Raising a lower bound with T1 and T2 operators, a few at a time: two C–C σ bonds and one unpaired electron of the cyclopropyl radical with its C1–C2 bond stretched to 1.70 Å

The cyclopropyl radical (C₃H₅, SMILES C1C[CH]1, with its heavy atoms numbered from the left), with its C1–C2 bond stretched from 1.52 to 1.70 Å. Bond lengths in Å: C1–C3 1.46. We keep 5 electrons in 5 delocalized ROHF/cc-pVDZ orbitals of the doublet, named by their main parts, and freeze the other 18. Filled in the mean field: 1 = σ(C1–C3) + σ(C1–C2), 2 = σ(C1–C3) − σ(C1–C2). Half filled: 3 = sp(C3). Empty: 4 = σ*(C1–C2), 5 = σ*(C1–C3).

Let a_p and b_p remove an up and a down electron from orbital p, and E_pq = a_p†a_q + b_p†b_q. Then H = Σ h_pq E_pq + ½ Σ (pq|rs) (E_pq E_rs − δ_qr E_ps) is defined by these rounded integrals, with h_pq = h_qp and (pq|rs) = (qp|rs) = (rs|pq). Any others are set to zero. That can drop small repulsion integrals, apart from their mean field, which we add to h. With that and the rounding, this H is only a model of the active space. Energies are in millihartree.
h11 = −2741, h22 = −2094, h33 = −1845, h44 = −1635, h55 = −1704, h12 = −80, h13 = 36, h14 = −150, h15 = −50, h23 = −43, h24 = 57, h25 = 61, h34 = −28, h35 = 44, h45 = −20
(11|11) = 635, (11|22) = 481, (11|33) = 423, (11|44) = 469, (11|55) = 596, (22|22) = 467, (22|33) = 333, (22|44) = 472, (22|55) = 454, (33|33) = 545, (33|44) = 310, (33|55) = 450, (44|44) = 537, (44|55) = 436, (55|55) = 623
(12|12) = 93, (13|13) = 23, (14|14) = 50, (15|15) = 124, (23|23) = 22, (24|24) = 113, (25|25) = 35, (34|34) = 7, (35|35) = 27, (45|45) = 29
(11|12) = 46, (11|13) = −21, (11|14) = 61, (11|15) = 26, (11|23) = 2, (11|24) = −14, (11|25) = −22, (11|34) = 6, (11|35) = −14, (11|45) = 7, (22|12) = −12, (22|13) = −2, (22|14) = 14, (22|15) = 46, (22|23) = −18, (22|24) = −21, (22|25) = 3, (22|34) = 10, (22|35) = −18, (22|45) = 12, (33|12) = 52, (33|13) = 7, (33|14) = 31, (33|15) = −76, (33|23) = 54, (33|24) = 19, (33|25) = −44, (33|35) = 3, (33|45) = −27, (44|12) = −56, (44|13) = −4, (44|14) = −7, (44|15) = 59, (44|23) = −29, (44|24) = 6, (44|25) = 10, (44|34) = 3, (44|35) = −11, (44|45) = 35, (55|12) = 73, (55|13) = −21, (55|14) = 73, (55|15) = 18, (55|23) = 9, (55|24) = −49, (55|25) = −19, (55|34) = 12, (55|35) = −12, (55|45) = −11
(12|13) = −4, (12|14) = 27, (12|15) = −21, (12|23) = 18, (12|24) = −33, (12|34) = 8, (12|35) = −11, (12|45) = −36, (13|14) = −6, (13|15) = −7, (13|23) = 10, (13|24) = 7, (13|25) = −6, (13|34) = 3, (13|35) = −17, (14|15) = 12, (14|23) = 5, (14|24) = −48, (14|25) = −16, (14|34) = 8, (14|35) = −2, (14|45) = 2, (15|23) = −28, (15|24) = −58, (15|25) = 42, (15|34) = 10, (15|35) = −16, (15|45) = 33, (23|24) = 10, (23|25) = −15, (23|35) = −5, (23|45) = −8, (24|25) = −16, (24|34) = −21, (24|35) = 10, (24|45) = 5, (25|34) = 2, (25|35) = −3, (34|35) = −8, (34|45) = −2

E₀ is the lowest energy of this finite-basis H for 5 electrons with total spin 1/2. ⟨H⟩ is linear in the moments γ_pq = ⟨E_pq⟩ and Γ(pq|rs) = ⟨E_pq E_rs⟩ − δ_qr γ_ps, the spin-free one- and two-electron reduced density matrices (RDMs). As H is real, we can take the state to be real, with γ_pq = γ_qp and Γ(pq|rs) = Γ(rs|pq) = Γ(qp|sr). Minimizing ⟨H⟩ over all values of the moments that meet a chosen set of necessary conditions is a semidefinite program, and gives a lower bound (the variational 2-RDM method, or bootstrap).

Our operators are the excitations E_pq, the triplet excitations M_pq = √6 b_p†a_q, the singlet pairs S_pq = b_q a_p + b_p a_q, the triplet pairs T_pq = √6 a_q a_p, the hole pairs S† and T†, and c_p = √2 a_p and c†. The square roots only clear fractions. Averaging a state over all directions of its spin leaves γ and Γ unchanged, so we always do so, for trial states too. Then γ and Γ determine the averages of our operators' products, through ⟨a_p†a_q⟩ = γ_pq/2, ⟨a_p†b_r†b_s a_q⟩ = [2Γ(pq|rs) + Γ(ps|rq)]/6 and ⟨a_p†a_r†a_s a_q⟩ = [Γ(pq|rs) − Γ(ps|rq)]/6, and the same with a and b exchanged.

The N-representability conditions that we impose are:
- Sum rules, two for the number of electrons and one for the total spin: Σ γ_pp = 5, Σ_r Γ(pq|rr) = 4γ_pq and Σ Γ(pq|qp) = −4.
- The square O†O has ⟨O†O⟩ ≥ 0 for every real combination O of the operators in a chosen basis, so that their moment matrix ⟨A†B⟩ is positive semidefinite. It has a block for each type of operator, and the constant 1 counts as type E. Complete blocks give the P (S, T), Q (S†, T†) and G (E, M) conditions.

For a cubic operator O, the three-body terms cancel in the anticommutator {O†, O} = O†O + OO†, which we take as its square. So ⟨{O†, O}⟩ ≥ 0 is one more condition on the same moments (Erdahl). Cubic operators in the basis get blocks of their own, with entries ⟨{A†, B}⟩. The blocks Ec and Ma hold the products E_pq c_r (spin 1/2) and M_pq a_r (spin 3/2), and if complete they give the T2 condition. Sc and Ta hold S_pq c_r (spin 1/2) and T_pq a_r (spin 3/2), and give T1. Not all are independent, as S_pq c_r + S_qr c_p + S_rp c_q = 0. As in the T2′ condition, block Ec can also take linear operators L′ and L″, through ⟨(O + L′)†(O + L′) + (O + L″)(O + L″)†⟩ ≥ 0. We still write this as ⟨{O†, O}⟩, counting L′ and L″ among O's terms and marking them, as in c1′ and c1″.

This H is small enough to diagonalize, so we do that first. To make a trial state, we take the main kets of the exact lowest state, and optimize and round their amplitudes. This trial state, which we don't normalize, gives an upper bound. In its kets, pq creates the singlet pair a_p†b_q† + a_q†b_p†, pp creates a_p†b_p†, and a lone p creates a_p†.
ψ = 500|11 22 3⟩ − 56|11 44 3⟩ − 29|22 55 3⟩ − 19|12 44 3⟩ − 13|11 44 2⟩ + 13|12 55 3⟩ − 13|22 44 3⟩ − 11|11 55 3⟩ − 10|22 35 1⟩ − 8|12 45 3⟩ + 8|15 24 3⟩ − 7|11 33 5⟩ + 6|11 33 4⟩ − 6|15 33 2⟩ + 6|44 55 3⟩ + 5|11 23 5⟩ + 5|11 45 3⟩ − 5|22 55 1⟩ − 4|15 22 3⟩ + 4|22 44 1⟩ − 3|11 24 5⟩ − 3|12 33 4⟩ + 3|12 33 5⟩ − 3|15 22 4⟩ − 3|22 33 5⟩ − 3|22 45 3⟩ − 2|11 23 4⟩ − 2|13 22 4⟩ − 2|22 33 4⟩ + |11 25 3⟩ − |11 55 2⟩ − |13 44 5⟩ + |25 44 3⟩ + |33 44 5⟩ + |44 55 2⟩
Its energy is U ≈ −7244.528, and its correlation energy, counted from its first ket, is 37. The orbitals hold 1.98, 1.96, 1.00, 0.04 and 0.02 electrons. By the gap we mean U minus the lower bound, and by a gain or loss a rise or fall of the lower bound. We also use E₀ to judge our progress and decide when to stop.

We start with every linear and quadratic operator in the basis. The bound is then −7248.53.

At each step we look for single operators or small groups that would rule out the current minimizer, and shortlist them, mainly by cheap estimates that use ψ. We try each candidate by solving again, and keep the one that raises the bound most per operator. Those that we show or work through are picked afterwards: the winner, and a sample that favours large gains and violations. Choices are made before rounding, and ties or very near ties are broken arbitrarily. Gains, losses and computed bounds follow from the rounded gaps, so a very small gain or loss shows as zero. Moments, matrix entries, weights and other diagnostics are each rounded from unrounded values, so they can disagree in the last digits, or show as zero when small. Numbers are computed in floating point unless they are called proved. Proved bounds are rounded outwards, and the windows between them come from the printed numbers, as do percentages. By the minimizer we mean the optimal moments, taken near their analytic centre if they aren't unique.

The dual solution is a certificate: it writes ⟨H⟩ as the bound plus nonnegative terms, such as weighted squares. A term's slack is its value in ψ, so the slacks add up to the gap and show where the bound, or ψ, falls short. In a tight certificate, an operator's square can therefore have a large weight only if the operator nearly annihilates ψ. A certificate's split into squares isn't unique, so squares that we quote in different places can come from different splits.

Step 1. The gap is 4.00. We try 33 candidates, and show 7.
Slack in each block or other part of the certificate, leaving out any that rounds to zero: E 1.47, M 1.25, S 0.32, S† 0.44, T 0.15, T† 0.37.
Terms with most slack, taking at most one from each block: the square of M15 + 0.45 M25 + 0.37 M55 + 0.28 M11 + … with weight 84 has 0.6; the square of E12 − 0.58 E44 − 0.5 E54 + 0.6 + … with weight 89 has 0.5.
The off-diagonal moments that lower the minimizer's energy most, relative to ψ, are Γ(15|15) = −0.133 (−0.116 in ψ; coefficient 124 in ⟨H⟩, counting every term with this moment), Γ(13|35) = 0.08 (0.03 in ψ; coefficient −34 in ⟨H⟩) and Γ(14|14) = −0.079 (−0.051 in ψ; coefficient 50 in ⟨H⟩).
Gains from some candidates: M11a2 → 0.03; M33a5 and M51a5 → 0.15; S14c5 → 0.05; S14c5, S34c1 and S34c2 → 0.09; S25c1 → 0.00; S34c2 → 0.00; T14a5 → 0.01.
A larger group can help where its members can't. So when progress is slow, we may also add many of a block's operators at once, and repeatedly drop those that the certificate needs least. Of the groups along the way that are small enough for one step (never over 14) and keep over 15% of the gain that the pruning starts with, we take the one that gains most per operator. Blocks that are hardly violated or lack fewer than four operators are left out. A dash means that the operators added gain too little to be worth pruning, or that pruning left no such group. In block Ec the pruning starts from only 64 of the missing operators.
block | lowest eigenvalue if complete | missing operators | gain from all | group left by pruning | its gain | per operator
Ec | −0.034 | 135 | 3.84 | E12c1, E14c4, E15c5, E22c1, E23c5, E24c4, E33c1, E33c2, E42c5, E45c2, E51c5, c1′, c1″ | 0.53 | 0.041
Ma | −0.019 | 50 | 2.65 | M33a5, M41a5, M51a5 | 0.41 | 0.14
Sc | −0.031 | 50 | 3.31 | S13c5, S14c5, S23c4, S24c5, S33c4, S33c5, S34c1, S34c2, S35c1, S35c2, S44c1, S45c1, S55c2, S55c3 | 0.76 | 0.054
Ta | −0.0053 | 10 | 0.47 | T12a5, T14a5 | 0.13 | 0.065
We keep M33a5, M41a5 and M51a5.

Step 2. The gap is 3.59. We try 45 candidates, and show 4.
Gains from some candidates: M11a2 → 0.12; M21a4 and M44a5 → 0.07; S15c4 and S55c2 → 0.10; T14a5 → 0.05.
We again add many operators at once and prune them. In block Ec the pruning starts from only 64 of the missing operators.
block | lowest eigenvalue if complete | missing operators | gain from all | group left by pruning | its gain | per operator
Ec | −0.033 | 135 | 3.43 | – | – | –
Ma | −0.018 | 47 | 2.24 | M11a5, M12a5, M14a5, M21a2, M21a5, M24a5, M31a3, M31a5, M41a4, M42a5, M44a5, M52a5 | 1.03 | 0.086
Sc | −0.031 | 50 | 2.90 | S11c5, S14c5, S22c5, S24c1, S24c5, S25c1, S34c1, S45c1, S55c1, S55c2 | 0.69 | 0.069
Ta | −0.0063 | 10 | 0.42 | T12a4, T12a5, T13a4, T13a5, T14a5, T23a4, T23a5, T24a5, T34a5 | 0.41 | 0.046
We keep M11a2.

If a square averages to −v at the minimizer, forcing it up to zero should raise the bound by about kv²/2, where k is its stiffness. A new operator often gains more than that, since it allows other squares too. One extra solve gives the stiffness of every square: 1/k = gᵀ(∇²Φ)⁻¹g, where g is the gradient of that average with respect to the independent moments, and Φ = −μ Σ log det is the interior-point solver's barrier, summed over the blocks and scalar inequalities, at the central path's point with μ = gap/200.

Step 3. The gap is 3.47. We try 69 candidates, and show 11.
(a) The minimizer has Γ(15|42) = −0.0197 (−0.0176 in ψ; coefficient −116 in ⟨H⟩). For A = M11a2 and B = M51a4,
⟨{A†, A}⟩ = 3γ11 − 3Γ(11|11) − Γ(11|22) − 2Γ(12|21) = 0.0014
⟨{A†, B}⟩ = −Γ(12|45) − 2Γ(15|42) = 0.0203, ⟨{B†, B}⟩ = 3γ55 + Γ(11|44) − 2Γ(11|55) − Γ(14|41) − Γ(15|51) − 2Γ(44|55) − Γ(45|54) = 0.108
So O = A − 0.2B has ⟨{O†, O}⟩ = −0.0024, against 0.0042 in ψ.
Adding M51a4 would give the enlarged matrix the lowest eigenvalue −0.0025, whose eigenvector's square has stiffness 32000, which suggests a gain of 0.10. It gains 0.10.
(b) The minimizer has Γ(34|43) = −0.027 (−0.018 in ψ; coefficient 7 in ⟨H⟩). For A = S34c2,
⟨{A†, A}⟩ = 4 − 2γ22 − 2γ33 − 2γ44 + Γ(22|33) + Γ(22|44) + 2Γ(33|44) + 2Γ(34|43) = −0.009
So O = A has ⟨{O†, O}⟩ = −0.0090, against 0.010 in ψ.
Adding S34c2 would give eigenvalue −0.0092 and stiffness 180, so we expect 0.01. It gains 0.01. The new minimizer satisfies this square mainly by moving Γ(34|43) from −0.0275 to −0.0231.
(c) The minimizer has Γ(44|44) = 0.037 (0.033 in ψ) and Γ(11|44) = 0.0580 (0.0613 in ψ). For A = M42a4 and B = M11a2,
⟨{A†, A}⟩ = 3γ44 − Γ(22|44) − 2Γ(24|42) − 3Γ(44|44) = 0.0002
⟨{A†, B}⟩ = Γ(11|44) + 2Γ(14|41) = −0.0041, ⟨{B†, B}⟩ = 3γ11 − 3Γ(11|11) − Γ(11|22) − 2Γ(12|21) = 0.001
So O = A + 0.9B has ⟨{O†, O}⟩ = −0.0064, against 0.0047 in ψ.
Adding M42a4 would give eigenvalue −0.0037 and stiffness 7000, so we expect 0.05. It gains 0.08.
Gains from other candidates: E31c5, E32c5 and E35c5 → 0.02; M11a3 → 0.01; M23a5 → 0.02; M52a4 → 0.06; S14c5 → 0.04; S24c3 and S34c2 → 0.01; S33c2 → 0.01; T14a5 → 0.04.
We keep M51a4. Since M51a4 takes an electron from the nearly empty σ*(C1–C2), and its adjoint takes an electron from the nearly empty σ*(C1–C3), both nearly annihilate ψ, and its square averages to only 0.11 there. The new certificate has M51a4 in the square of M11a2 + 0.41 M51a5 − 0.15 M51a4 + …, with weight 44, and its cross terms with M51a4 supply 5.5 of the coefficient 24 of Γ(14|51) in ⟨H⟩.

Step 4. The gap is 3.37. We try 69 candidates, and show 7.
Gains from some candidates: M31a5 → 0.04; M42a5 → 0.02; M52a5 → 0.05; S14c5 → 0.03; S33c2 and S44c3 → 0.05; S34c2 → 0.01; T14a5 → 0.04.
We again add many operators at once and prune them. In block Ec the pruning starts from only 64 of the missing operators.
block | lowest eigenvalue if complete | missing operators | gain from all | group left by pruning | its gain | per operator
Ec | −0.032 | 135 | 3.21 | E15c1, E24c1, E24c2, E25c1, E25c2, E31c1, E31c5, E32c5, E33c5, E34c2, E35c1, E35c5, E42c1, c4″ | 0.38 | 0.027
Ma | −0.021 | 45 | 2.02 | M11a4, M11a5, M12a5, M21a2, M21a5, M31a2, M31a3, M41a4, M42a5, M44a5, M51a2 | 0.79 | 0.072
Sc | −0.040 | 50 | 2.68 | S11c5, S12c4, S13c5, S22c4, S22c5, S23c4, S24c1, S33c2, S33c4, S34c2, S35c1, S35c2, S44c3, S55c3 | 0.61 | 0.044
Ta | −0.0068 | 10 | 0.38 | T12a4, T12a5, T13a4, T13a5, T14a5, T23a4, T23a5, T24a5, T34a5 | 0.37 | 0.041
We keep M11a4, M11a5, M12a5, M21a2, M21a5, M31a2, M31a3, M41a4, M42a5, M44a5 and M51a2.

Step 5. The gap is 2.576. We try 60 candidates, and show 13.
Terms with most slack: the square of E44 − 0.94 E12 + 0.63 E22 − 1.44 + … with weight 89 has 0.27; the square of M51a5 − 0.3 M41a5 − 0.3 M11a5 − 0.29 M41a4 + … with weight 40 has 0.24; the square of M15 + 0.56 M25 − 0.27 M24 + 0.11 M14 + … with weight 75 has 0.20.
(a) The minimizer has Γ(44|44) = 0.0358 (0.0331 in ψ) and Γ(44|55) = 0.011 (0.004 in ψ). For A = M41a4, B = M42a5 and C = M24a5,
⟨{A†, A}⟩ = 3γ44 − Γ(11|44) − 2Γ(14|41) − 3Γ(44|44) = 0.0139
⟨{A†, B}⟩ = Γ(12|45) − Γ(15|42) = 0.0376, ⟨{B†, B}⟩ = 3γ44 − 2Γ(22|44) + Γ(22|55) − Γ(24|42) − Γ(25|52) − 2Γ(44|55) − Γ(45|54) = 0.1050
⟨{A†, C}⟩ = Γ(14|25) + 2Γ(15|24) = 0.187, ⟨{B†, C}⟩ = −3Γ(24|24) = 0.671, ⟨{C†, C}⟩ = 3γ22 − 2Γ(22|44) − 2Γ(22|55) − Γ(24|42) − Γ(25|52) + Γ(44|55) − Γ(45|54) = 5.85
So O = A − 0.55B + 0.03C has ⟨{O†, O}⟩ = −0.0014, against 0.0030 in ψ.
Adding M24a5 would give eigenvalue −0.0020 and stiffness 29000, so we expect 0.058. It gains 0.077.
(b) The minimizer has Γ(11|12) = 0.0037 (0.0057 in ψ; coefficient 92 in ⟨H⟩) and γ55 = 0.0173 (0.0155 in ψ). For A = S11c5 and B = S12c5,
⟨{A†, A}⟩ = 8 − 8γ11 − 4γ55 + 4Γ(11|11) + 4Γ(11|55) = 0.0132
⟨{A†, B}⟩ = −4γ12 + 4Γ(11|12) + 2Γ(12|55) = −0.0176, ⟨{B†, B}⟩ = 4 − 2γ11 − 2γ22 − 2γ55 + 2Γ(11|22) + Γ(11|55) + 2Γ(12|21) + Γ(22|55) = 0.0183
So O = A + 0.9B has ⟨{O†, O}⟩ = −0.0037, against 0.0055 in ψ.
Adding S11c5 and S12c5 would give eigenvalue −0.0021 and stiffness 16000, so we expect 0.035. They gain 0.041, though neither helps alone.
(c) The minimizer has Γ(11|12) = 0.0037 (0.0057 in ψ; coefficient 92 in ⟨H⟩). For A = M12a4, B = M11a4 and C = M21a5,
⟨{A†, A}⟩ = 3γ11 − 2Γ(11|22) − 2Γ(11|44) − Γ(12|21) − Γ(14|41) + Γ(22|44) − Γ(24|42) = 0.0144
⟨{A†, B}⟩ = −3Γ(11|12) + Γ(12|44) − Γ(14|42) = 0.0176, ⟨{B†, B}⟩ = 3γ11 − 3Γ(11|11) − Γ(11|44) − 2Γ(14|41) = 0.0228
⟨{A†, C}⟩ = 0, ⟨{B†, C}⟩ = −2Γ(12|54) − Γ(14|52) = −0.0089, ⟨{C†, C}⟩ = 3γ22 − 2Γ(11|22) + Γ(11|55) − Γ(12|21) − Γ(15|51) − 2Γ(22|55) − Γ(25|52) = 0.014
So O = A − 0.9B − 0.5C has ⟨{O†, O}⟩ = −0.0033, against 0.0052 in ψ.
Adding M12a4 would give eigenvalue −0.0029 and stiffness 7400, so we expect 0.031. It gains 0.050.
Gains from other candidates: M12a3, M21a3 and M22a3 → 0.107; M13a4 → 0.013; M22a3 → 0.052; M31a4 → 0.056; M32a3 → 0.064; M32a5 → 0.031; S33c4 → 0.002; S33c4 and S34c2 → 0.024; T13a4 and T23a4 → 0.011; T13a4, T23a4 and T23a5 → 0.024.
We keep M24a5. To see why M42a5 and M24a5 go together, note that (M42a5)†|11 44 3⟩ = −(M24a5)†|11 22 3⟩. These kets have amplitudes −56 and 500 in ψ, so they cancel in the adjoint of M42a5 − 0.11 M24a5. Its square averages to 0.038 in ψ, against 0.11 for M42a5 alone.

Step 6. The gap is 2.499. We try 41 candidates, and show 8.
Slack by part: E 0.91, M 0.31, S 0.23, S† 0.25, T† 0.05, Ma 0.75.
Off the diagonal, the energy is lowered most by Γ(15|15) = −0.126 (−0.116 in ψ; coefficient 124 in ⟨H⟩), Γ(13|35) = 0.064 (0.030 in ψ; coefficient −34 in ⟨H⟩), Γ(14|14) = −0.072 (−0.051 in ψ; coefficient 50 in ⟨H⟩) and Γ(24|34) = 0.037 (0.025 in ψ; coefficient −42 in ⟨H⟩).
The minimizer has Γ(44|55) = 0.011 (0.004 in ψ) and Γ(55|55) = 0.0125 (0.0106 in ψ). For A = M51a5, B = M41a4, C = M31a4 and D = M33a5,
⟨{A†, A}⟩ = 3γ55 − Γ(11|55) − 2Γ(15|51) − 3Γ(55|55) = 0.00992
⟨{A†, B}⟩ = −Γ(44|55) − 2Γ(45|54) = −0.00652, ⟨{B†, B}⟩ = 3γ44 − Γ(11|44) − 2Γ(14|41) − 3Γ(44|44) = 0.01482
⟨{A†, C}⟩ = −Γ(34|55) − 2Γ(35|54) = −0.00631, ⟨{B†, C}⟩ = 3γ34 − 2Γ(11|34) − Γ(13|41) − 3Γ(34|44) = −0.0087, ⟨{C†, C}⟩ = 3γ33 − 2Γ(11|33) + Γ(11|44) − Γ(13|31) − Γ(14|41) − 2Γ(33|44) − Γ(34|43) = 0.0680
⟨{A†, D}⟩ = −2Γ(13|35) − Γ(15|33) = −0.1296, ⟨{B†, D}⟩ = 0, ⟨{C†, D}⟩ = Γ(13|45) − Γ(15|43) = −0.006, ⟨{D†, D}⟩ = 3γ33 − 3Γ(33|33) − Γ(33|55) − 2Γ(35|53) = 3.00
So O = A + 0.5B + 0.16C + 0.04D has ⟨{O†, O}⟩ = −0.00021, against 0.0052 in ψ.
Adding M31a4 would give eigenvalue −0.0019 and stiffness 12000, so we expect 0.022. It gains 0.047.
Other candidates:
add | lowest eigenvector of the enlarged matrix | eigenvalue −v | eigenvector's square in ψ | k | kv²/2 | gain
E53c3 | E53c3 | −0.00043 | 0.0015 | 11000 | 0.001 | 0.001
M11a3 | 0.5 M11a5 − 0.5 M11a4 − 0.4 M41a4 − 0.3 M11a3 + … | −0.0019 | 0.0046 | 7800 | 0.014 | 0.044
M14a5 | 0.6 M41a4 + 0.6 M41a5 − 0.4 M51a5 − 0.025 M14a5 + … | −0.0022 | 0.0024 | 17000 | 0.041 | 0.083
M21a3 | 0.6 M11a5 − 0.4 M21a2 + 0.3 M11a2 + 0.3 M21a3 + … | −0.0038 | 0.0046 | 2900 | 0.021 | 0.050
M31a5 | 0.5 M21a5 − 0.5 M31a5 + 0.5 M51a5 − 0.3 M41a5 + … | −0.0045 | 0.0055 | 2400 | 0.024 | 0.049
S11c5, S12c5 | 0.8 S11c5 + 0.7 S12c5 | −0.0019 | 0.0028 | 16000 | 0.029 | 0.035
S33c2, S33c4, S34c2 | 0.7 S33c4 − 0.6 S34c2 − 0.4 S33c2 | −0.0083 | 0.0056 | 730 | 0.025 | 0.055
We keep M14a5.

Step 7. The gap is 2.416. We try 59 candidates, and show 6.
The minimizer has Γ(33|33) = 0.0005 (0.0019 in ψ). For A = S33c2 and B = S44c3,
⟨{A†, A}⟩ = 8 − 4γ22 − 8γ33 + 4Γ(22|33) + 4Γ(33|33) = −0.0012
⟨{A†, B}⟩ = −4Γ(24|34) = −0.15, ⟨{B†, B}⟩ = 8 − 4γ33 − 8γ44 + 4Γ(33|44) + 4Γ(44|44) = 3.98
So O = A + 0.04B has ⟨{O†, O}⟩ = −0.0068, against 0.0038 in ψ.
Adding S33c2 and S44c3 would give eigenvalue −0.0066 and stiffness 1400, so we expect 0.030. They gain 0.042, and separately they gain 0.001 and 0.000.
Other candidates:
add | eigenvector | −v | in ψ | k | kv²/2 | gain
M21a3, M22a3, M31a5 | 0.4 M31a5 − 0.4 M21a5 − 0.4 M22a3 − 0.3 M51a5 + … | −0.0069 | 0.0085 | 1500 | 0.036 | 0.157
M21a4, M22a4, M32a4 | 0.6 M22a4 + 0.4 M32a4 + 0.3 M41a4 − 0.3 M21a4 + … | −0.0060 | 0.0053 | 1900 | 0.034 | 0.092
M31a5 | 0.6 M21a5 − 0.5 M31a5 + 0.4 M51a5 − 0.3 M41a5 + … | −0.0045 | 0.0053 | 2400 | 0.024 | 0.054
M34a5 | 0.6 M41a4 − 0.6 M42a5 − 0.5 M51a5 − 0.025 M34a5 + … | −0.0016 | 0.0031 | 29000 | 0.037 | 0.063
T13a4, T13a5, T23a4 | 0.9 T23a4 − 0.4 T13a4 − 0.3 T13a5 | −0.0061 | 0.0011 | 4100 | 0.076 | 0.078
We keep M34a5, which takes two electrons from σ*(C1–C2) and σ*(C1–C3) and puts one into sp(C3).

Step 8. The gap is 2.353. We try 58 candidates, and show 6.
Gains from some candidates: E53c3 → 0.006; M13a4 → 0.015; M21a4 → 0.024; M22a3 → 0.045; M31a5 → 0.051; M32a5 → 0.041.
We again add many operators at once and prune them. In block Ec the pruning starts from only 64 of the missing operators.
block | lowest eigenvalue if complete | missing operators | gain from all | group left by pruning | its gain | per operator
Ec | −0.029 | 135 | 2.194 | E31c1, E31c5, E32c5, E34c2, E35c1, E35c2, E35c5 | 0.137 | 0.020
Ma | −0.016 | 31 | 1.003 | M12a4, M22a3, M31a4, M31a5, M32a4 | 0.254 | 0.051
Sc | −0.028 | 50 | 1.667 | S11c3, S13c5, S14c5, S22c3, S23c5, S33c4, S34c2, S35c1, S44c1, S44c2, S45c1, S55c3 | 0.301 | 0.025
Ta | −0.0072 | 10 | 0.232 | T13a4, T13a5, T23a4 | 0.088 | 0.029
We keep M31a5.

Step 9. The gap is 2.302. We try 54 candidates, and show 6.
The minimizer has Γ(23|32) = −0.970 (−0.982 in ψ; coefficient 22 in ⟨H⟩) and Γ(13|22) = −0.012 (−0.001 in ψ; coefficient −4 in ⟨H⟩). For A = M22a3, B = M21a2, C = M41a5 and D = M42a5,
⟨{A†, A}⟩ = 3γ22 − 3Γ(22|22) − Γ(22|33) − 2Γ(23|32) = 0.0027
⟨{A†, B}⟩ = 2Γ(12|23) + Γ(13|22) = −0.0023, ⟨{B†, B}⟩ = 3γ22 − Γ(11|22) − 2Γ(12|21) − 3Γ(22|22) = 0.0098
⟨{A†, C}⟩ = 0, ⟨{B†, C}⟩ = −Γ(22|45) − 2Γ(24|52) = 0.0038, ⟨{C†, C}⟩ = 3γ44 − 2Γ(11|44) + Γ(11|55) − Γ(14|41) − Γ(15|51) − 2Γ(44|55) − Γ(45|54) = 0.0217
⟨{A†, D}⟩ = −Γ(23|54) − 2Γ(24|53) = −0.0064, ⟨{B†, D}⟩ = Γ(12|45) + 2Γ(15|42) = −0.0192, ⟨{C†, D}⟩ = −2Γ(12|44) + Γ(12|55) − Γ(14|42) − Γ(15|52) = −0.0408, ⟨{D†, D}⟩ = 3γ44 − 2Γ(22|44) + Γ(22|55) − Γ(24|42) − Γ(25|52) − 2Γ(44|55) − Γ(45|54) = 0.110
So O = A + 0.7B + 0.6C + 0.4D has ⟨{O†, O}⟩ = −0.0026, against 0.030 in ψ.
Adding M22a3 would give eigenvalue −0.0045 and stiffness 750, so we expect 0.008. It gains 0.050.
Other candidates:
add | eigenvector | −v | in ψ | k | kv²/2 | gain
M11a3 | 0.5 M21a5 − 0.5 M11a4 + 0.4 M12a5 − 0.3 M11a3 + … | −0.0018 | 0.0048 | 11000 | 0.018 | 0.044
M21a3, M22a3 | 0.6 M22a3 + 0.5 M21a2 − 0.3 M21a3 + 0.3 M42a5 + … | −0.0076 | 0.011 | 750 | 0.022 | 0.103
M53a5 | 0.7 M41a5 + 0.4 M42a5 + 0.3 M53a5 − 0.3 M44a5 + … | −0.0019 | 0.0038 | 4000 | 0.007 | 0.021
S11c5, S12c5 | 0.8 S11c5 + 0.7 S12c5 | −0.0015 | 0.0028 | 14000 | 0.016 | 0.020
T13a4, T13a5, T23a4 | 0.9 T23a4 − 0.4 T13a4 − 0.3 T13a5 | −0.0079 | 0.0011 | 4300 | 0.13 | 0.139
We keep M21a3 and M22a3. Since M21a3 puts an electron into the nearly full orbital 2, and its adjoint puts an electron into the nearly full orbital 1, both nearly annihilate ψ, and its square averages to only 0.056 there.

Step 10. The gap is 2.199. We try 52 candidates, and show 8.
add | eigenvector | −v | in ψ | k | kv²/2 | gain
E31c5, E32c5, E35c5 | 0.9 E31c5 + 0.3 E32c5 − 0.07 E35c5 | −0.0038 | 0.0078 | 2000 | 0.014 | 0.012
M12a3, M43a4, M52a4 | 0.5 M22a3 − 0.4 M43a4 − 0.4 M12a3 − 0.3 M11a4 + … | −0.0061 | 0.0060 | 1400 | 0.026 | 0.091
M12a4, M31a4, M32a4 | 0.6 M32a4 − 0.4 M31a4 − 0.4 M31a5 + 0.3 M11a4 + … | −0.0091 | 0.0037 | 2200 | 0.091 | 0.137
M22a4, M31a4, M32a4 | 0.7 M32a4 − 0.4 M31a4 − 0.4 M31a5 + 0.3 M22a4 + … | −0.010 | 0.0038 | 2700 | 0.14 | 0.153
M31a4, M32a4 | 0.6 M32a4 − 0.4 M31a4 − 0.4 M31a5 + 0.3 M21a2 + … | −0.0080 | 0.0043 | 2700 | 0.086 | 0.090
M51a3 | 0.8 M11a5 − 0.6 M21a5 − 0.2 M44a5 + 0.023 M51a3 + … | −0.0015 | 0.0041 | 30000 | 0.034 | 0.054
M53a4 | 0.6 M41a4 − 0.5 M51a5 + 0.5 M41a5 + 0.06 M53a4 + … | −0.00020 | 0.0027 | 61000 | 0.001 | 0.005
T13a4, T13a5, T23a4 | 0.9 T23a4 − 0.4 T13a4 − 0.3 T13a5 | −0.0080 | 0.0011 | 4000 | 0.13 | 0.117
We keep M51a3.

Step 11. The gap is 2.145. We try 51 candidates, and show 8.
(a) The minimizer has Γ(13|35) = 0.061 (0.030 in ψ; coefficient −34 in ⟨H⟩) and Γ(13|32) = −0.0048 (−0.0018 in ψ; coefficient 20 in ⟨H⟩). For A = E31c5, B = E32c5 and C = E35c5,
⟨{A†, A}⟩ = 2γ33 + Γ(11|55) + 2Γ(13|31) − Γ(33|55) = 0.0079
⟨{A†, B}⟩ = Γ(12|55) + 2Γ(13|32) = −0.0182, ⟨{B†, B}⟩ = 2γ33 + Γ(22|55) + 2Γ(23|32) − Γ(33|55) = 0.050
⟨{A†, C}⟩ = Γ(13|35) + Γ(15|55) = 0.061, ⟨{B†, C}⟩ = Γ(23|35) + Γ(25|55) = 0.027, ⟨{C†, C}⟩ = γ33 − Γ(33|55) + Γ(55|55) = 0.99
So O = A + 0.4B − 0.1C has ⟨{O†, O}⟩ = −0.0031, against 0.012 in ψ.
Adding E31c5, E32c5 and E35c5 would give eigenvalue −0.0034 and stiffness 1900, so we expect 0.011. They gain 0.009, though none of them helps alone.
(b) The minimizer has Γ(23|32) = −0.976 (−0.982 in ψ; coefficient 22 in ⟨H⟩) and Γ(22|23) = 0.0027 (0.0007 in ψ; coefficient −36 in ⟨H⟩). For A = M32a4, B = M31a4, C = M31a5 and D = M22a4,
⟨{A†, A}⟩ = 3γ33 − 2Γ(22|33) + Γ(22|44) − Γ(23|32) − Γ(24|42) − 2Γ(33|44) − Γ(34|43) = 0.0111
⟨{A†, B}⟩ = −2Γ(12|33) + Γ(12|44) − Γ(13|32) − Γ(14|42) = 0.0278, ⟨{B†, B}⟩ = 3γ33 − 2Γ(11|33) + Γ(11|44) − Γ(13|31) − Γ(14|41) − 2Γ(33|44) − Γ(34|43) = 0.063
⟨{A†, C}⟩ = Γ(12|54) − Γ(14|52) = 0.0027, ⟨{B†, C}⟩ = Γ(11|45) − Γ(14|51) − 2Γ(33|45) − Γ(34|53) = −0.015, ⟨{C†, C}⟩ = 3γ33 − 2Γ(11|33) + Γ(11|55) − Γ(13|31) − Γ(15|51) − 2Γ(33|55) − Γ(35|53) = 0.014
⟨{A†, D}⟩ = 3γ23 − 3Γ(22|23) − 2Γ(23|44) − Γ(24|43) = −0.006, ⟨{B†, D}⟩ = −2Γ(12|23) − Γ(13|22) = 0.000, ⟨{C†, D}⟩ = 0, ⟨{D†, D}⟩ = 3γ22 − 3Γ(22|22) − Γ(22|44) − 2Γ(24|42) = 0.016
So O = A − 0.5B − 0.5C + 0.3D has ⟨{O†, O}⟩ = −0.010, against 0.0082 in ψ.
Adding M22a4, M31a4 and M32a4 would give eigenvalue −0.010 and stiffness 2600, so we expect 0.13. They gain 0.147, and separately they gain 0.010, 0.026 and 0.016.
Gains from other candidates: M11a3 → 0.046; M22a5 → 0.012; M31a4 and M32a4 → 0.093; M31a4, M32a4 and M32a5 → 0.123; M52a4 → 0.020; T13a4, T13a5 and T23a4 → 0.120.
We keep M22a4, M31a4 and M32a4. The new certificate has M31a4 in the square of M32a4 − 0.59 M31a5 − 0.52 M31a4 − 0.33 M41a4 + …, with weight 12, and its cross terms with M31a4 supply 13 of the coefficient 20 of Γ(13|32) in ⟨H⟩.

Step 12. The gap is 1.998. We try 31 candidates, and show 10.
add | eigenvector | −v | in ψ | k | kv²/2 | gain
E53c3 | E53c3 | −0.00050 | 0.0015 | 8600 | 0.001 | 0.001
M12a3 | 0.6 M11a2 − 0.5 M21a2 + 0.3 M21a3 + 0.2 M12a3 + … | −0.0011 | 0.0037 | 6000 | 0.004 | 0.011
M12a4 | 0.7 M12a4 − 0.6 M11a4 + 0.3 M22a4 − 0.2 M31a5 + … | −0.0046 | 0.0027 | 4900 | 0.052 | 0.053
M21a4 | 0.5 M22a4 − 0.4 M21a4 + 0.3 M32a4 − 0.3 M11a4 + … | −0.0054 | 0.0035 | 3900 | 0.057 | 0.073
M32a5 | 0.5 M21a5 + 0.4 M31a5 + 0.3 M32a5 + 0.3 M41a5 + … | −0.0017 | 0.0032 | 6500 | 0.009 | 0.023
M33a4 | 0.7 M41a4 − 0.6 M42a5 − 0.2 M51a5 − 0.01 M33a4 + … | −0.00028 | 0.0028 | 110000 | 0.004 | 0.013
M41a3 | 0.8 M21a5 − 0.4 M11a5 − 0.2 M41a4 − 0.015 M41a3 + … | −0.00066 | 0.0028 | 76000 | 0.017 | 0.034
M42a3 | 0.6 M32a4 + 0.5 M22a4 + 0.4 M44a5 + 0.021 M42a3 + … | −0.00064 | 0.0038 | 15000 | 0.003 | 0.009
S13c5, S23c4, S33c4 | 0.8 S33c4 − 0.5 S13c5 + 0.4 S23c4 | −0.0060 | 0.0033 | 1600 | 0.029 | 0.031
T13a4, T13a5, T23a4 | 0.9 T23a4 − 0.3 T13a4 − 0.3 T13a5 | −0.0034 | 0.0013 | 7100 | 0.041 | 0.051
We keep M21a4.

In tables, O combines the new operators, and perhaps some already in the basis, so that its square has a negative average at the minimizer.

Steps 13 to 17, showing only what we keep:
step | gap | add | O | ⟨{O†, O}⟩ | in ψ | gain
13 | 1.925 | M32a3 | (no short one found with round coefficients and a sizeable violation) | – | – | 0.052
14 | 1.873 | M12a4 | M12a4 − 0.6 M11a4 − 0.4 M21a5 + 0.3 M22a4 | −0.0029 | 0.0033 | 0.044
15 | 1.829 | M52a4 | M51a5 − 0.9 M52a4 + 0.7 M44a5 + 0.4 M51a4 + 0.1 M21a4 + 0.04 M33a5 | −0.0028 | 0.0071 | 0.045
16 | 1.784 | M53a4 | M52a4 − 0.4 M51a4 − 0.3 M53a4 + 0.2 M42a5 + 0.01 M34a5 | −0.0015 | 0.0049 | 0.038
17 | 1.746 | M13a4 | (no short one found with round coefficients and a sizeable violation) | – | – | 0.039

Step 18. The gap is 1.707. We try 43 candidates, and show 4.
Terms with most slack: the square of M51a5 + 0.47 M11a5 − 0.46 M41a5 − 0.39 M21a2 + … with weight 47 has 0.25; the square of E15 − 0.87 E24 + 0.67 E55 − 1.45 + … with weight 161 has 0.19; the square of M15 + 0.55 M25 − 0.24 M24 − 0.09 M13 + … with weight 92 has 0.18.
Off the diagonal, the energy is lowered most by Γ(13|35) = 0.058 (0.030 in ψ; coefficient −34 in ⟨H⟩), Γ(14|14) = −0.065 (−0.051 in ψ; coefficient 50 in ⟨H⟩), Γ(15|15) = −0.121 (−0.116 in ψ; coefficient 124 in ⟨H⟩) and Γ(15|22) = 0.003 (0.007 in ψ; coefficient 92 in ⟨H⟩).
Gains from some candidates: M11a3 → 0.029; M43a4 → 0.029; M43a5 → 0.013; S11c5 and S12c5 → 0.027.
We again add many operators at once and prune them. In block Ec the pruning starts from only 64 of the missing operators.
block | lowest eigenvalue if complete | missing operators | gain from all | group left by pruning | its gain | per operator
Ec | −0.019 | 135 | 1.548 | E11c4, E15c1, E21c4, E21c5, E25c1, E31c1, E31c5, E55c4, c4′, c4″, c5″ | 0.097 | 0.0088
Ma | −0.0050 | 18 | 0.357 | M11a3, M13a5, M43a4, M52a5 | 0.135 | 0.034
Sc | −0.017 | 50 | 1.026 | – | – | –
Ta | −0.0071 | 10 | 0.134 | T12a4, T13a4, T13a5, T23a4, T23a5 | 0.108 | 0.022
We keep M11a3, M13a5, M43a4 and M52a5.

Step 19. The gap is 1.572. We try 38 candidates, and show 7.
Slack by part: E 0.43, M 0.14, S 0.07, S† 0.16, Ma 0.77.
Gains from some candidates: M23a4, M42a4 and M53a5 → 0.057; M23a5 → 0.025; M32a5 → 0.017; M41a2 → 0.007; M53a5 → 0.028; S11c5 and S25c1 → 0.014; T13a4, T13a5 and T23a4 → 0.026.
We again add many operators at once and prune them. In block Ec the pruning starts from only 64 of the missing operators.
block | lowest eigenvalue if complete | missing operators | gain from all | group left by pruning | its gain | per operator
Ec | −0.015 | 135 | 1.413 | – | – | –
Ma | −0.0038 | 14 | 0.222 | M23a5, M53a5 | 0.067 | 0.034
Sc | −0.014 | 50 | 0.895 | – | – | –
Ta | −0.0045 | 10 | 0.104 | T13a4, T13a5, T23a4, T23a5 | 0.077 | 0.019
We keep M23a5 and M53a5.

At steps 5 and 14 we also tried adding many operators at once and pruning them, but got no better small group. With 38 operators added, the bound is −7246.033 and the gap is 1.505. We stop here to keep the program small.

To judge what completing one block would gain, we can add up kv²/2 over the negative eigenvectors that it would have at the last minimizer:
block | lowest eigenvalue | Σ kv²/2 | gain
Ec | −0.012 | 2.4 | 1.346
Ma | −0.0030 | 0.069 | 0.155
Sc | −0.011 | 0.60 | 0.840
Ta | −0.0047 | 0.078 | 0.195
Completing every cubic block would leave a gap of 0.151.

The sum-of-squares certificate for the conditions that we chose, rounded to rational numbers and verified in exact arithmetic, proves E₀ ≥ −7246.034. These are some of its main squares:
weight | operator | slack
376 | E15 + 0.42 E25 + 0.33 E44 − 1.27 + … | 0.15
54 | M51a5 − 0.33 M52a4 − 0.32 M41a4 + 0.32 M52a5 + … | 0.21
44 | M21a5 − 0.4 M11a4 + 0.36 M12a5 − 0.2 M32a4 + … | 0.13
33 | M11a5 − 0.53 M44a5 + 0.34 M12a5 − 0.32 M41a5 + … | 0.17
16 | M41a4 + 0.83 M52a5 − 0.8 M42a5 + 0.78 M11a2 + … | 0.11
12 | M11a4 − 0.94 M12a4 − 0.56 M22a4 − 0.45 M52a4 + … | 0.06

With the trial state, we have proved −7246.034 ≤ E₀ ≤ −7244.528, a window of 1.506, or 4.1% of ψ's correlation energy. Our earlier diagonalization gave E₀ ≈ −7244.623, so the lower bound is off by 1.411 and the upper by 0.095.